Which orbitals give the best lower bound from a few operators: one C=C bond and one lone pair of the cyanomethyl anion with its N–C2 bond stretched to 3.05 Å

The cyanomethyl anion (C₂H₂N⁻, SMILES N#C[CH2-], with its heavy atoms numbered from the left), with its N–C2 bond stretched from 1.18 to 3.05 Å. Bond lengths in Å: C2–C3 1.35. We keep 6 electrons in 5 localized RHF/6-31G orbitals, and freeze the other 16. Filled in the mean field: 1 = σ(C2–C3), 2 = π(C2–C3), 3 = p(N). Empty: 4 = π*(C2–C3), 5 = σ*(C2–C3).

Let a_p and b_p remove an up and a down electron from orbital p, and E_pq = a_p†a_q + b_p†b_q. Then H = Σ h_pq E_pq + ½ Σ (pq|rs) (E_pq E_rs − δ_qr E_ps) is defined by these rounded integrals, with h_pq = h_qp and (pq|rs) = (qp|rs) = (rs|pq). Any others are set to zero. That can drop small repulsion integrals, apart from their mean field, which we add to h. With that and the rounding, this H is only a model of the active space. Energies are in millihartree.
h11 = −2784, h22 = −1933, h33 = −1168, h44 = −1716, h55 = −1481, h12 = 3, h14 = −9, h15 = −3, h23 = −5, h24 = −29, h25 = 23, h34 = −26, h45 = −18
(11|11) = 761, (11|22) = 506, (11|33) = 141, (11|44) = 515, (11|55) = 671, (22|22) = 452, (22|33) = 136, (22|44) = 454, (22|55) = 484, (33|33) = 620, (33|44) = 153, (33|55) = 148, (44|44) = 503, (44|55) = 516, (55|55) = 646
(12|12) = 60, (14|14) = 25, (15|15) = 145, (24|24) = 136, (25|25) = 26, (34|34) = 2, (45|45) = 38
(11|12) = −6, (11|14) = 5, (11|15) = 4, (11|24) = 5, (11|25) = −11, (11|34) = 15, (11|45) = 3, (22|12) = 3, (22|14) = −4, (22|15) = −19, (22|24) = −27, (22|25) = −8, (22|34) = 14, (22|45) = 2, (33|15) = 15, (33|24) = 25, (33|34) = −27, (44|15) = 26, (44|24) = 31, (44|25) = −6, (44|34) = 15, (44|45) = 4, (55|12) = −5, (55|14) = 4, (55|15) = 7, (55|24) = 7, (55|25) = −7, (55|34) = 15, (55|45) = 2
(12|14) = 4, (12|15) = −7, (12|24) = −12, (12|25) = −6, (12|45) = 42, (14|15) = 2, (14|24) = 4, (14|25) = 23, (14|45) = 7, (15|23) = 4, (15|24) = 106, (15|25) = −3, (15|45) = 4, (23|24) = 6, (24|25) = −2

E₀ is the lowest energy of this finite-basis H for 6 electrons with total spin 0. ⟨H⟩ is linear in the moments γ_pq = ⟨E_pq⟩ and Γ(pq|rs) = ⟨E_pq E_rs⟩ − δ_qr γ_ps, the spin-free one- and two-electron reduced density matrices (RDMs). As H is real, we can take the state to be real, with γ_pq = γ_qp and Γ(pq|rs) = Γ(rs|pq) = Γ(qp|sr). Minimizing ⟨H⟩ over all values of the moments that meet a chosen set of necessary conditions is a semidefinite program, and gives a lower bound (the variational 2-RDM method, or bootstrap).

Our operators are the excitations E_pq, the triplet excitations M_pq = √6 b_p†a_q, the singlet pairs S_pq = b_q a_p + b_p a_q, the triplet pairs T_pq = √6 a_q a_p, the hole pairs S† and T†, and c_p = √2 a_p and c†. The square roots only clear fractions. Averaging a state over all directions of its spin leaves γ and Γ unchanged, so we always do so, for trial states too. Then γ and Γ determine the averages of our operators' products. Normal ordering gives
⟨E_pq†E_rs⟩ = δ_pr γ_qs + Γ(qp|rs)
⟨M_pq†M_rs⟩ = 3δ_pr γ_qs − Γ(qp|rs) − 2Γ(qs|rp)

The N-representability conditions that we impose are:
- Sum rules, two for the number of electrons and one for the total spin: Σ γ_pp = 6, Σ_r Γ(pq|rr) = 5γ_pq and Σ_r Γ(pr|rq) = −γ_pq.
- Box bounds: 0 ≤ γ_pp ≤ 2, 0 ≤ Γ(pp|qq) ≤ 4, and any other γ is within ±1 and Γ within ±2.
- ⟨A†A⟩ ≥ 0 for each single operator A above.
- The square O†O has ⟨O†O⟩ ≥ 0 for every real combination O of the operators in a chosen basis, so that their moment matrix ⟨A†B⟩ is positive semidefinite. It has a block for each type of operator, and the constant 1 counts as type E. Complete blocks give the P (S, T), Q (S†, T†) and G (E, M) conditions.

This H is small enough to diagonalize, so we do that first. To make a trial state, we take the main kets of the exact lowest state, and optimize and round their amplitudes. This trial state, which we don't normalize, gives an upper bound. In its kets, pq creates the singlet pair a_p†b_q† + a_q†b_p†, and pp creates a_p†b_p†.
ψ = 500|11 22 33⟩ − 92|11 33 44⟩ − 26|22 33 55⟩ − 15|15 24 33⟩ + 13|11 24 33⟩ + 11|12 33 45⟩ + 8|33 44 55⟩ − 7|11 33 55⟩ − 6|22 33 44⟩ + 3|15 33 44⟩
Its energy is U ≈ −6975.611, and its correlation energy, counted from its first ket, is 51. The orbitals hold 1.99, 1.93, 2.00, 0.07 and 0.01 electrons. By the gap we mean U minus the lower bound, and by a gain or loss a rise or fall of the lower bound. We also solve with complete blocks beforehand, and use that bound and E₀ to judge our progress and decide when to stop.

We start with these operators in the basis:
Complete blocks: S, S†, T, T†
The bound is then −7059.8.

A complete block is the same condition in any orbitals, but a few operators are not, and nor are the box bounds. We add up to 11 operators in these orbitals, and then start again in atom-centred orbitals that span the same space. To set that budget, we made a first run in each set of orbitals, not shown here. Each could go past 10 operators while its gap was still large, but had to stop once it had 22 or more. They added 11 and 12 respectively. We took the smallest number, but at least 10. At each step we look for single operators or small groups that would rule out the current minimizer, and shortlist them, mainly by cheap estimates that use ψ. We try each candidate by solving again, and keep the one that raises the bound most per operator. Those that we show or work through are picked afterwards: the winner, and a sample that favours large gains and violations. Choices are made before rounding, and ties or very near ties are broken arbitrarily. Gains, losses and computed bounds follow from the rounded gaps, so a very small gain or loss shows as zero. Moments, matrix entries, weights and other diagnostics are each rounded from unrounded values, so they can disagree in the last digits, or show as zero when small. Numbers are computed in floating point unless they are called proved. Proved bounds are rounded outwards, and the windows between them come from the printed numbers, as do percentages. By the minimizer we mean the optimal moments, taken near their analytic centre if they aren't unique.

In tables, O combines the new operators, and perhaps some already in the basis, so that its square has a negative average at the minimizer.

Steps 1 to 3, showing only what we keep:
step | gap | add | O | ⟨O†O⟩ | in ψ | gain
1 | 84.2 | E15, E42 | E15 + 0.4 E42 | −0.24 | 0.20 | 42.5
2 | 41.7 | E24 | E15 + E24 + 0.4 E42 | −0.37 | 0.073 | 17.6
3 | 24.13 | E51 | E15 + E24 + 0.3 E42 + 0.3 E51 | −0.13 | 0.068 | 15.84

The dual solution is a certificate: it writes ⟨H⟩ as the bound plus nonnegative terms, such as weighted squares. A term's slack is its value in ψ, so the slacks add up to the gap and show where the bound, or ψ, falls short. In a tight certificate, an operator's square can therefore have a large weight only if the operator nearly annihilates ψ. A certificate's split into squares isn't unique, so squares that we quote in different places can come from different splits. If a square averages to −v at the minimizer, forcing it up to zero should raise the bound by about kv²/2, where k is its stiffness. A new operator often gains more than that, since it allows other squares too. One extra solve gives the stiffness of every square: 1/k = gᵀ(∇²Φ)⁻¹g, where g is the gradient of that average with respect to the independent moments, and Φ = −μ Σ log det is the interior-point solver's barrier, summed over the blocks and scalar inequalities, at the central path's point with μ = gap/200.

Step 4. The gap is 8.29. We try 26 candidates, and show 6.
Terms with most slack, taking at most one from each block: the square of S24† + 0.25 S15† + 0.16 S14† + 0.15 S11† + … with weight 109 has 1.9; the square of E15 + 0.37 E24 + 0.16 E42 + 0.11 E51 with weight 409 has 1.3.
The off-diagonal moments that lower the minimizer's energy most, relative to ψ, are Γ(15|15) = −0.15 (−0.10 in ψ; coefficient 145 in ⟨H⟩, counting every term with this moment), Γ(24|24) = −0.387 (−0.353 in ψ; coefficient 136 in ⟨H⟩), Γ(15|24) = −0.177 (−0.159 in ψ; coefficient 212 in ⟨H⟩) and Γ(22|24) = 0.11 (0.05 in ψ; coefficient −54 in ⟨H⟩).
add | lowest eigenvector of the enlarged matrix | eigenvalue −v | eigenvector's square in ψ | k | kv²/2 | gain
E11 | E24 + 0.2 E42 + 0.1 E15 − 0.05 E11 + … | −0.012 | 0.0073 | 17000 | 1.2 | 1.19
E11, E44 | 0.8 E24 + 0.5 E15 + 0.2 E44 + 0.2 E42 + … | −0.018 | 0.0089 | 8400 | 1.4 | 3.35
E22 | 0.9 E24 + 0.3 E15 + 0.2 E42 − 0.06 E22 + … | −0.013 | 0.0075 | 13000 | 1.1 | 1.32
E33, E44, E55 | 0.8 E24 + 0.4 E15 + 0.3 E55 + 0.2 E42 + … | −0.020 | 0.0078 | 9600 | 1.9 | 3.36
E44 | 0.9 E15 + 0.3 E24 + 0.2 E44 + 0.1 E42 + … | −0.0089 | 0.0063 | 23000 | 0.91 | 2.08
M11, M55 | 0.7 M55 + 0.7 M11 | −0.00050 | 0.0055 | 3800 | <0.01 | 0.00
We keep E44, which counts the electrons in π*(C2–C3).

Step 5. The gap is 6.21. We try 26 candidates, and show 9.
(a) The minimizer has Γ(55|55) = 0.012 (0.006 in ψ) and Γ(15|51) = 0.0074 (0.0047 in ψ; coefficient 145 in ⟨H⟩). For A = M11 and B = M55,
⟨A†A⟩ = 3γ11 − 3Γ(11|11) = 0.0200
⟨A†B⟩ = −Γ(11|55) − 2Γ(15|51) = −0.0225, ⟨B†B⟩ = 3γ55 − 3Γ(55|55) = 0.0196
So O = A + B has ⟨O†O⟩ = −0.0054, against 0.011 in ψ.
Adding M11 and M55 would give the enlarged matrix the lowest eigenvalue −0.0027, whose eigenvector's square has stiffness 4400, which suggests a gain of 0.02. They gain 0.02.
(b) The minimizer has Γ(11|24) = 0.18 (0.08 in ψ; coefficient 10 in ⟨H⟩) and Γ(24|24) = −0.375 (−0.353 in ψ; coefficient 136 in ⟨H⟩). For A = E24, B = E42, C = E51 and D = E11,
⟨A†A⟩ = γ44 + Γ(24|42) = 0.0869
⟨A†B⟩ = Γ(24|24) = −0.375, ⟨B†B⟩ = γ22 + Γ(24|42) = 1.93
⟨A†C⟩ = Γ(15|24) = −0.172, ⟨B†C⟩ = Γ(15|42) = 0.05, ⟨C†C⟩ = γ11 + Γ(15|51) = 1.99
⟨A†D⟩ = Γ(11|24) = 0.178, ⟨B†D⟩ = Γ(11|24) = 0.18, ⟨C†D⟩ = Γ(11|15) = 0.03, ⟨D†D⟩ = γ11 + Γ(11|11) = 3.96
So O = A + 0.2B + 0.1C − 0.05D has ⟨O†O⟩ = −0.010, against 0.0068 in ψ.
Adding E11 would give eigenvalue −0.013 and stiffness 10000, so we expect 0.85. It gains 1.27.
Gains from other candidates: the constant → 1.25; E14 → 0.03; E22 → 1.26; E25 → 0.09; E32 → 0.01; E33 → 1.25; E34 → 0.00.
We keep E11, which counts the electrons in σ(C2–C3).

Step 6. The gap is 4.94. We try 25 candidates, and show 9.
Terms with most slack: the square of T15† − 0.63 T24† + 0.04 T12† − 0.03 T25† + … with weight 99 has 1.0; the square of E15 + 0.53 E24 + 0.18 E42 + 0.11 E51 + … with weight 372 has 0.5.
add | eigenvector | −v | in ψ | k | kv²/2 | gain
E12, E54 | 0.9 E12 + 0.5 E54 + 0.03 E15 − 0.03 E24 + … | −0.0066 | 0.0017 | 14000 | 0.30 | 0.49
E14 | 0.7 E14 + 0.7 E24 + 0.1 E42 + 0.09 E15 + … | −0.0039 | 0.0017 | 7000 | 0.05 | 0.07
E14, E21, E45 | 0.8 E45 + 0.4 E21 − 0.4 E14 − 0.2 E24 + … | −0.0075 | 0.0016 | 11000 | 0.31 | 0.64
E21, E45 | 0.9 E45 + 0.5 E21 − 0.04 E24 + … | −0.0067 | 0.0018 | 15000 | 0.34 | 0.52
E21, E45, E54 | 0.9 E45 + 0.5 E21 − 0.09 E54 − 0.04 E24 + … | −0.0074 | 0.0017 | 14000 | 0.38 | 0.59
E25 | 0.7 E25 − 0.7 E24 − 0.2 E15 − 0.1 E42 + … | −0.0039 | 0.0015 | 5700 | 0.04 | 0.09
E32 | 0.7 E32 + 0.6 E15 + 0.3 E24 + 0.1 E42 + … | −0.00060 | 0.00058 | 6500 | <0.01 | 0.01
E34 | 0.7 E34 + 0.7 E24 + 0.2 E15 + 0.1 E42 + … | −0.00044 | 0.00089 | 1400 | <0.01 | 0.00
M15, M42, M51 | M15 − 0.07 M51 − 0.03 M42 | −0.0026 | 0.0031 | 7600 | 0.03 | 0.03
We keep E21 and E45. Since E21 puts an electron into the nearly full π(C2–C3), it nearly annihilates ψ, and its square averages to only 0.077 there. The new certificate has E21 in the square of E45 + 0.51 E21 − 0.38 E24 − 0.04 E51 + …, with weight 92, and its cross terms with E21 supply −3.6 of the coefficient −14 of Γ(12|51) in ⟨H⟩.

Step 7. The gap is 4.42. We try 22 candidates, and show 11.
Slack in each block or other part of the certificate, leaving out any that rounds to zero: single operators 0.10, E 0.83, S 0.95, S† 1.63, T† 0.91.
(a) The minimizer has Γ(14|52) = −0.005 (0.000 in ψ; coefficient 46 in ⟨H⟩) and Γ(25|52) = −0.018 (−0.013 in ψ; coefficient 26 in ⟨H⟩). For A = E14, B = E25 and C = E41,
⟨A†A⟩ = γ44 + Γ(14|41) = 0.000
⟨A†B⟩ = Γ(14|52) = −0.0049, ⟨B†B⟩ = γ55 + Γ(25|52) = 0
⟨A†C⟩ = Γ(14|14) = −0.04, ⟨B†C⟩ = Γ(14|25) = −0.04, ⟨C†C⟩ = γ11 + Γ(14|41) = 1.90
So O = A + B + 0.04C has ⟨O†O⟩ = −0.013, against 0.0036 in ψ.
Adding E14, E25 and E41 would give eigenvalue −0.0067 and stiffness 49000, so we expect 1.1. They gain 0.81, and separately they gain 0.12, 0.06 and 0.08.
(b) The minimizer has Γ(44|55) = 0.020 (0.009 in ψ) and Γ(14|52) = −0.005 (0.000 in ψ; coefficient 46 in ⟨H⟩). For A = M12, B = M45 and C = M25,
⟨A†A⟩ = 3γ22 − 2Γ(11|22) − Γ(12|21) = 0.010
⟨A†B⟩ = −Γ(12|54) − 2Γ(14|52) = 0.0147, ⟨B†B⟩ = 3γ55 − 2Γ(44|55) − Γ(45|54) = 0.011
⟨A†C⟩ = −3Γ(12|52) = 0.005, ⟨B†C⟩ = −2Γ(24|55) − Γ(25|54) = −0.001, ⟨C†C⟩ = 3γ55 − 2Γ(22|55) − Γ(25|52) = 0.04
So O = A − B − 0.2C has ⟨O†O⟩ = −0.0092, against 0.035 in ψ.
Adding M12, M25 and M45 would give eigenvalue −0.0046 and stiffness 6300, so we expect 0.07. They gain 0.08.
(c) The minimizer has Γ(44|55) = 0.020 (0.009 in ψ) and Γ(14|52) = −0.005 (0.000 in ψ; coefficient 46 in ⟨H⟩). For A = M12 and B = M45,
⟨A†A⟩ = 3γ22 − 2Γ(11|22) − Γ(12|21) = 0.010
⟨A†B⟩ = −Γ(12|54) − 2Γ(14|52) = 0.0147, ⟨B†B⟩ = 3γ55 − 2Γ(44|55) − Γ(45|54) = 0.011
So O = A − B has ⟨O†O⟩ = −0.0084, against 0.034 in ψ.
Adding M12 and M45 would give eigenvalue −0.0041 and stiffness 6500, so we expect 0.05. They gain 0.06.
Gains from other candidates: E12 and E54 → 0.11; E14 → 0.12; E14, E25 and E52 → 0.76; E23 → 0.01; E25 → 0.06; E33 → 0.01; E34 → 0.00; E41 → 0.08.
We keep E14, E25 and E41. The new certificate has E41 in the square of E25 + 0.85 E14 + 0.57 E45 + 0.05 E41 + …, with weight 59, and its cross terms with E41 supply 5.4 of the coefficient 25 of Γ(14|14) in ⟨H⟩.

With 11 operators added, the bound is −6979.22 and the gap is 3.61.

The sum-of-squares certificate for the conditions that we chose, rounded to rational numbers and verified in exact arithmetic, proves E₀ ≥ −6979.23. These are some of its main squares:
weight | operator | slack
539 | E15 + 0.21 E24 + 0.12 E42 + 0.08 E51 + … | 0.31
179 | E24 + 0.19 E42 + 0.08 E51 + 0.07 E44 + … | 0.34
132 | S55 + 0.07 S44 + 0.07 S11 + 0.06 S15 + … | 0.15
To see why E15 and E42 go together, note that E15|15 24 33⟩ = 2 E42|11 22 33⟩ and E15|12 33 45⟩ = −E42|11 22 33⟩. In ψ, |15 24 33⟩, |12 33 45⟩ and |11 22 33⟩ have amplitudes −15, 11 and 500, so they cancel in E15 + 0.082 E42. Its square averages to 0.0056 in ψ, against 0.019 for E15 alone.
Note that E24|11 33 44⟩ = E42|11 22 33⟩. These kets have amplitudes −92 and 500 in ψ, so they cancel in E24 + 0.18 E42. Its square averages to 0.016 in ψ, against 0.081 for E24 alone.
Note that S55|22 33 55⟩ = S11|11 22 33⟩. These kets have amplitudes −26 and 500 in ψ, so they cancel in S55 + 0.052 S11. Its square averages to 0.00092 in ψ, against 0.012 for S55 alone.

With the trial state, we have proved −6979.23 ≤ E₀ ≤ −6975.61, a window of 3.62, or 7.1% of ψ's correlation energy. Our earlier diagonalization gave E₀ ≈ −6975.73, so the lower bound is off by 3.50 and the upper by 0.12.

Now take atom-centred orbitals. In terms of the first set of orbitals χ, they are:
1 = sp(C2→C3) ≈ 0.70χ1 + 0.71χ5
2 = sp(C3→C2) ≈ 0.71χ1 − 0.70χ5
3 = p(C2) ≈ 0.62χ2 + 0.78χ4
4 = p(C3) ≈ 0.78χ2 − 0.62χ4
5 = p(N) ≈ χ3 − 0.05χ4
The integrals are rounded afresh, so E₀ may change a little:
h11 = −2127, h22 = −2139, h33 = −1829, h44 = −1820, h55 = −1166, h12 = −652, h13 = 3, h14 = 21, h15 = −1, h23 = 4, h24 = −21, h25 = 1, h34 = −111, h35 = 4, h45 = −1
(11|11) = 844, (11|22) = 543, (11|33) = 626, (11|44) = 393, (11|55) = 159, (22|22) = 822, (22|33) = 402, (22|44) = 602, (22|55) = 129, (33|33) = 619, (33|44) = 323, (33|55) = 169, (44|44) = 600, (44|55) = 117, (55|55) = 624
(12|12) = 16, (13|13) = 71, (14|14) = 4, (23|23) = 3, (24|24) = 70, (34|34) = 5
(11|12) = 29, (11|13) = −4, (11|14) = −16, (11|34) = −8, (11|35) = −6, (22|12) = 29, (22|14) = −3, (22|23) = 2, (22|24) = 3, (22|34) = −10, (22|35) = −3, (22|45) = 2, (33|12) = 5, (33|13) = −5, (33|14) = −11, (33|34) = −12, (33|35) = −5, (44|12) = 6, (44|14) = 4, (44|24) = 14, (44|34) = −13, (44|35) = −2, (44|45) = 2, (55|12) = −3, (55|34) = −2, (55|45) = 2
(12|34) = 5, (13|14) = 6, (13|23) = 5, (13|24) = 22, (13|34) = −2, (14|23) = 3, (14|24) = 5, (23|24) = 5

As before, we first diagonalize H, solve with complete blocks, and make a trial state:
ψ = 100|12 34 55⟩ + 92|22 34 55⟩ + 88|11 44 55⟩ + 84|12 44 55⟩ + 80|11 34 55⟩ + 64|22 44 55⟩ + 58|22 33 55⟩ + 49|12 33 55⟩ + 33|11 33 55⟩ + 7|13 24 55⟩ + 6|12 35 44⟩ + 5|11 35 44⟩ − 5|12 33 45⟩ − 5|22 33 45⟩ + 5|22 35 44⟩ − 4|11 22 55⟩ − 4|11 33 45⟩
Its energy is U ≈ −6971.169, and its correlation energy, counted from the determinant of its most occupied natural orbitals, is 51. The orbitals hold 0.97, 1.03, 0.84, 1.16 and 2.00 electrons.

With the same starting basis, the bound is −7055.3.

Step 1. The gap is 84.1. We try 22 candidates, and show 4.
Off the diagonal, the energy is lowered most by Γ(13|42) = −0.68 (−0.47 in ψ; coefficient 44 in ⟨H⟩).
add | eigenvector | −v | in ψ | k | kv²/2 | gain
E11, E33, E44 | 0.7 E11 − 0.7 E44 + 0.1 E33 | −0.093 | 0.37 | 630 | 2.7 | 2.9
E11, E43, E44 | 0.7 E44 − 0.6 E11 − 0.4 E43 | −0.22 | 0.12 | 1100 | 27 | 32.9
E22, E33 | 0.7 E33 − 0.7 E22 | −0.079 | 0.32 | 730 | 2.3 | 2.6
E22, E33, E43 | 0.7 E22 − 0.6 E33 − 0.3 E43 | −0.19 | 0.21 | 890 | 16 | 16.6
We keep E11, E43 and E44. The operator E44 − 1.2 E43 takes an electron from the antibonding combination of p(C3) and p(C2), φ4 − 1.2φ3 (where φ_p is orbital p), which holds only 0.08 electrons. So its square averages to only 0.27 in ψ, against 1.7 for E44 alone. The new certificate has E44 in the square of E44 − 0.63 E11 − 0.54 E43, with weight 152, and its cross terms with E44 supply −165 of the coefficient −222 of γ34 in ⟨H⟩.

Step 2. The gap is 51.2. We try 27 candidates, and show 9.
Slack by part: E 24, S 4, S† 11, T† 12.
Terms with most slack: the square of E44 − 0.63 E11 − 0.54 E43 with weight 152 has 24; the square of T24† + 0.69 T14† − 0.12 T13† + 0.09 T25† + … with weight 107 has 7.
Off the diagonal, the energy is lowered most by Γ(13|42) = −0.56 (−0.47 in ψ; coefficient 44 in ⟨H⟩).
add | eigenvector | −v | in ψ | k | kv²/2 | gain
E12 | 0.7 E11 − 0.5 E44 − 0.4 E12 + 0.2 E43 | −0.064 | 0.043 | 16000 | 33 | 21.7
E21 | 0.8 E44 − 0.5 E11 − 0.3 E43 − 0.2 E21 | −0.035 | 0.069 | 10000 | 6.1 | 6.4
E22, E33, E34 | 0.6 E33 − 0.5 E44 + 0.3 E43 − 0.3 E34 + … | −0.14 | 0.084 | 1500 | 15 | 23.9
E33 | 0.8 E44 − 0.4 E43 − 0.4 E11 − 0.1 E33 | −0.017 | 0.088 | 16000 | 2.3 | 3.1
E33, E34 | 0.7 E44 − 0.4 E33 − 0.4 E11 + 0.3 E34 + … | −0.11 | 0.050 | 3500 | 21 | 23.8
E34 | 0.7 E44 − 0.6 E11 − 0.4 E43 + 0.1 E34 | −0.014 | 0.10 | 29000 | 2.8 | 2.8
E35 | 0.8 E44 − 0.5 E11 − 0.4 E43 − 0.1 E35 | −0.015 | 0.095 | 10000 | 1.1 | 2.3
E54 | 0.7 E44 + 0.5 E54 − 0.4 E11 − 0.4 E43 | −0.018 | 0.068 | 3600 | 0.6 | 1.6
M11, M22 | 0.7 M11 + 0.7 M22 | −0.0078 | 0.0057 | 1600 | <0.1 | 0.1
We keep E12, which moves an electron from sp(C3→C2) to sp(C2→C3). The operator E12 − E11 takes an electron from the antibonding combination of sp(C3→C2) and sp(C2→C3), φ2 − φ1, which holds only 0.015 electrons. So its square averages to only 0.044 in ψ, against 1.6 for E12 alone. The new certificate has E12 in the square of E11 − 0.72 E44 − 0.54 E12 + 0.37 E43, with weight 219, and its cross terms with E12 supply −234 of the coefficient −1304 of γ12 in ⟨H⟩.

Step 3. The gap is 29.45. We try 26 candidates.
Slack by part: E 13.5, S 6.3, S† 5.0, T† 4.7.
Terms with most slack: the square of E11 − 0.72 E44 − 0.54 E12 + 0.37 E43 with weight 219 has 13; the square of T24† + 0.9 T23† + 0.67 T13† + 0.44 T14† + … with weight 49 has 3.1.
Off the diagonal, the energy is lowered most by Γ(13|42) = −0.54 (−0.47 in ψ; coefficient 44 in ⟨H⟩) and Γ(11|12) = 0.447 (0.478 in ψ; coefficient 58 in ⟨H⟩).
As a check, we then solve for each operator not yet in block E, with these gains: the constant → 3.36; E13 → 0.00; E14 → 0.01; E15 → 0.00; E21 → 7.57; E22 → 0.96; E23 → 0.01; E24 → 0.01; E25 → 0.00; E31 → 0.01; E32 → 0.01; E33 → 8.90; E34 → 0.04; E35 → 1.61; E41 → 0.02; E42 → 0.00; E45 → 1.96; E51 → 0.00; E52 → 0.01; E53 → 0.08; E54 → 1.66; E55 → 0.80.
The best of these is also the best of our candidates. We keep E33, which counts the electrons in p(C2).

Step 4. The gap is 20.55. We try 27 candidates, and show 7.
Slack by part: E 8.7, S 5.1, S† 5.1, T† 1.7.
Terms with most slack: the square of E11 − 0.74 E44 − 0.65 E12 + 0.42 E43 + … with weight 213 has 9; the square of S22 − 0.71 S12 − 0.17 S11 + 0.08 S44 + … with weight 110 has 2.8.
Off the diagonal, the energy is lowered most by Γ(13|42) = −0.53 (−0.47 in ψ; coefficient 44 in ⟨H⟩), Γ(11|12) = 0.459 (0.478 in ψ; coefficient 58 in ⟨H⟩), Γ(12|12) = 0.39 (0.44 in ψ; coefficient 16 in ⟨H⟩) and Γ(33|34) = 0.371 (0.341 in ψ; coefficient −24 in ⟨H⟩).
add | eigenvector | −v | in ψ | k | kv²/2 | gain
E21 | 0.7 E11 − 0.5 E44 − 0.4 E12 + 0.2 E21 + … | −0.0040 | 0.010 | 28000 | 0.22 | 0.46
E21, E22 | 0.6 E22 − 0.4 E11 + 0.4 E12 − 0.4 E21 + … | −0.051 | 0.017 | 2300 | 3.0 | 11.99
E21, E22, E34 | 0.5 E33 − 0.5 E22 + 0.4 E11 − 0.3 E44 + … | −0.064 | 0.012 | 1400 | 2.9 | 14.83
E22 | 0.6 E33 − 0.5 E12 − 0.5 E22 + 0.3 E11 + … | −0.028 | 0.029 | 2900 | 1.1 | 2.62
E34 | 0.6 E44 − 0.5 E33 − 0.4 E11 + 0.3 E34 + … | −0.033 | 0.0085 | 7700 | 4.2 | 6.12
E35 | 0.7 E11 − 0.5 E44 − 0.4 E12 + 0.07 E35 + … | −0.0056 | 0.023 | 17000 | 0.27 | 0.77
M11, M12 | 0.8 M12 − 0.6 M11 | −0.029 | 0.022 | 1900 | 0.80 | 1.12
We keep E34, which moves an electron from p(C3) to p(C2). The operator E34 − 1.2 E33 takes an electron from the antibonding combination of p(C3) and p(C2), φ4 − 1.2φ3, which holds only 0.08 electrons. So its square averages to only 0.28 in ψ, against 1.8 for E34 alone. The new certificate has E34 in the square of E11 − 0.86 E44 − 0.57 E12 + 0.43 E33 − 0.26 E34 + …, with weight 168, and its cross terms with E34 supply −37 of the coefficient −222 of γ34 in ⟨H⟩.

Step 5. The gap is 14.43. We try 26 candidates, and show 7.
Terms with most slack: the square of E11 − 0.86 E44 − 0.57 E12 + 0.51 E43 + … with weight 168 has 4.1; the square of S22† + 0.46 S12† − 0.37 S11† + 0.14 S44† + … with weight 86 has 2.6; the square of S22 − 0.97 S12 + 0.17 S11 + 0.08 S33 + … with weight 89 has 2.1.
(a) The minimizer has Γ(13|42) = −0.498 (−0.472 in ψ; coefficient 44 in ⟨H⟩) and Γ(23|42) = −0.482 (−0.462 in ψ; coefficient 10 in ⟨H⟩). For A = E13, B = E24 and C = E23,
⟨A†A⟩ = γ33 + Γ(13|31) = 0.440
⟨A†B⟩ = Γ(13|42) = −0.498, ⟨B†B⟩ = γ44 + Γ(24|42) = 0.566
⟨A†C⟩ = Γ(13|32) = −0.407, ⟨B†C⟩ = γ34 + Γ(23|42) = 0.419, ⟨C†C⟩ = γ33 + Γ(23|32) = 0.40
So O = A + 0.6B + 0.4C has ⟨O†O⟩ = −0.014, against 0.0079 in ψ.
Adding E13, E23 and E24 would give eigenvalue −0.010 and stiffness 12000, so we expect 0.60. They gain 0.80, and separately they gain 0.00, 0.00 and 0.00.
(b) The minimizer has Γ(12|21) = 0.61 (0.55 in ψ; coefficient 16 in ⟨H⟩) and Γ(11|22) = 0.61 (0.55 in ψ). For A = M11 and B = M22,
⟨A†A⟩ = 3γ11 − 3Γ(11|11) = 1.809
⟨A†B⟩ = −Γ(11|22) − 2Γ(12|21) = −1.820, ⟨B†B⟩ = 3γ22 − 3Γ(22|22) = 1.813
So O = A + B has ⟨O†O⟩ = −0.018, against 0.011 in ψ.
Adding M11 and M22 would give eigenvalue −0.010 and stiffness 4300, so we expect 0.22. They gain 0.25.
Gains from other candidates: the constant → 0.42; E21 → 3.02; E21 and E22 → 8.71; E51 → 0.00; E55 → 0.18.
We keep E21 and E22. The operator E21 − E22 takes an electron from the antibonding combination of sp(C2→C3) and sp(C3→C2), φ1 − φ2, which holds only 0.015 electrons. So its square averages to only 0.038 in ψ, against 1.5 for E21 alone. The new certificate has E21 in the square of E11 − 0.95 E22 + 0.87 E21 − 0.81 E12 + …, with weight 152, and its cross terms with E21 supply −250 of the coefficient −1304 of γ12 in ⟨H⟩.

Step 6. The gap is 5.72. We try 23 candidates, and show 10.
Slack by part: E 0.9, S 1.4, S† 2.0, T 0.2, T† 1.2.
(a) The minimizer has Γ(24|42) = −0.614 (−0.605 in ψ; coefficient 70 in ⟨H⟩) and Γ(14|32) = −0.405 (−0.421 in ψ; coefficient 6 in ⟨H⟩). For A = E42, B = E41 and C = E32,
⟨A†A⟩ = γ22 + Γ(24|42) = 0.412
⟨A†B⟩ = γ12 + Γ(14|42) = 0.4143, ⟨B†B⟩ = γ11 + Γ(14|41) = 0.425
⟨A†C⟩ = Γ(23|42) = −0.459, ⟨B†C⟩ = Γ(14|32) = −0.405, ⟨C†C⟩ = γ22 + Γ(23|32) = 0.61
So O = A − 0.7B + 0.3C has ⟨O†O⟩ = −0.010, against 0.0021 in ψ.
Adding E32, E41 and E42 would give eigenvalue −0.0083 and stiffness 15000, so we expect 0.52. They gain 0.63, and separately they gain 0.04, 0.04 and 0.02.
(b) The minimizer has Γ(13|31) = −0.430 (−0.415 in ψ; coefficient 71 in ⟨H⟩) and Γ(14|32) = −0.405 (−0.421 in ψ; coefficient 6 in ⟨H⟩). For A = E13, B = E23 and C = E14,
⟨A†A⟩ = γ33 + Γ(13|31) = 0.412
⟨A†B⟩ = Γ(13|32) = −0.416, ⟨B†B⟩ = γ33 + Γ(23|32) = 0.429
⟨A†C⟩ = γ34 + Γ(13|41) = 0.459, ⟨B†C⟩ = Γ(14|32) = −0.405, ⟨C†C⟩ = γ44 + Γ(14|41) = 0.61
So O = A + 0.7B − 0.3C has ⟨O†O⟩ = −0.011, against 0.0020 in ψ.
Adding E13, E14 and E23 would give eigenvalue −0.0086 and stiffness 15000, so we expect 0.55. They gain 0.63, and separately they gain 0.01, 0.02 and 0.03.
(c) The minimizer has Γ(12|21) = 0.564 (0.547 in ψ; coefficient 16 in ⟨H⟩) and Γ(11|22) = 0.564 (0.551 in ψ). For A = M11 and B = M22,
⟨A†A⟩ = 3γ11 − 3Γ(11|11) = 1.6874
⟨A†B⟩ = −Γ(11|22) − 2Γ(12|21) = −1.6918, ⟨B†B⟩ = 3γ22 − 3Γ(22|22) = 1.6912
So O = A + B has ⟨O†O⟩ = −0.0050, against 0.011 in ψ.
Adding M11 and M22 would give eigenvalue −0.0025 and stiffness 5700, so we expect 0.02. They gain 0.02.
Gains from other candidates: the constant → 0.04; E23 and E41 → 0.06; E32 → 0.04; E35 → 0.05; E41 → 0.04; E41 and E42 → 0.06; E55 → 0.04.
We keep E32, E41 and E42. The operator E32 + 1.2 E42 puts an electron into the bonding combination of p(C2) and p(C3), φ3 + 1.2φ4, which already holds 1.92 electrons. So its square averages to only 0.10 in ψ, against 0.61 for E32 alone. The new certificate has E32 in the square of E42 − 0.72 E41 + 0.23 E32 + 0.06 E33 + …, with weight 94, and its cross terms with E32 supply 2.8 of the coefficient 8 of γ23 in ⟨H⟩.

With 11 operators added, the bound is −6976.26 and the gap is 5.09.

The sum-of-squares certificate for the conditions that we chose, rounded to rational numbers and verified in exact arithmetic, proves E₀ ≥ −6976.26. These are some of its main squares:
weight | operator | slack
147 | E11 − 0.96 E22 + 0.86 E21 − 0.77 E12 + … | 0.4
104 | S12† + 0.63 S22† + 0.53 S11† + 0.08 S33† + … | 0.4
79 | S12 − 0.59 S11 − 0.57 S22 − 0.08 S33 + … | 0.2

With the trial state, we have proved −6976.26 ≤ E₀ ≤ −6971.16, a window of 5.10, or 10% of ψ's correlation energy. Our earlier diagonalization gave E₀ ≈ −6971.55, so the lower bound is off by 4.71 and the upper by 0.39.

Each set of orbitals has its own trial state, and complete blocks would leave them gaps of 1.252 and 1.539. So to compare them, we give how far each gap is above that:
operators added, at most | localized orbitals | atom-centred orbitals
0 | 82.9 | 82.6
2 | 40.4 | 82.6
4 | 7.04 | 27.91
7 | 3.69 | 12.89
9 | 3.17 | 4.18
11 | 2.36 | 3.55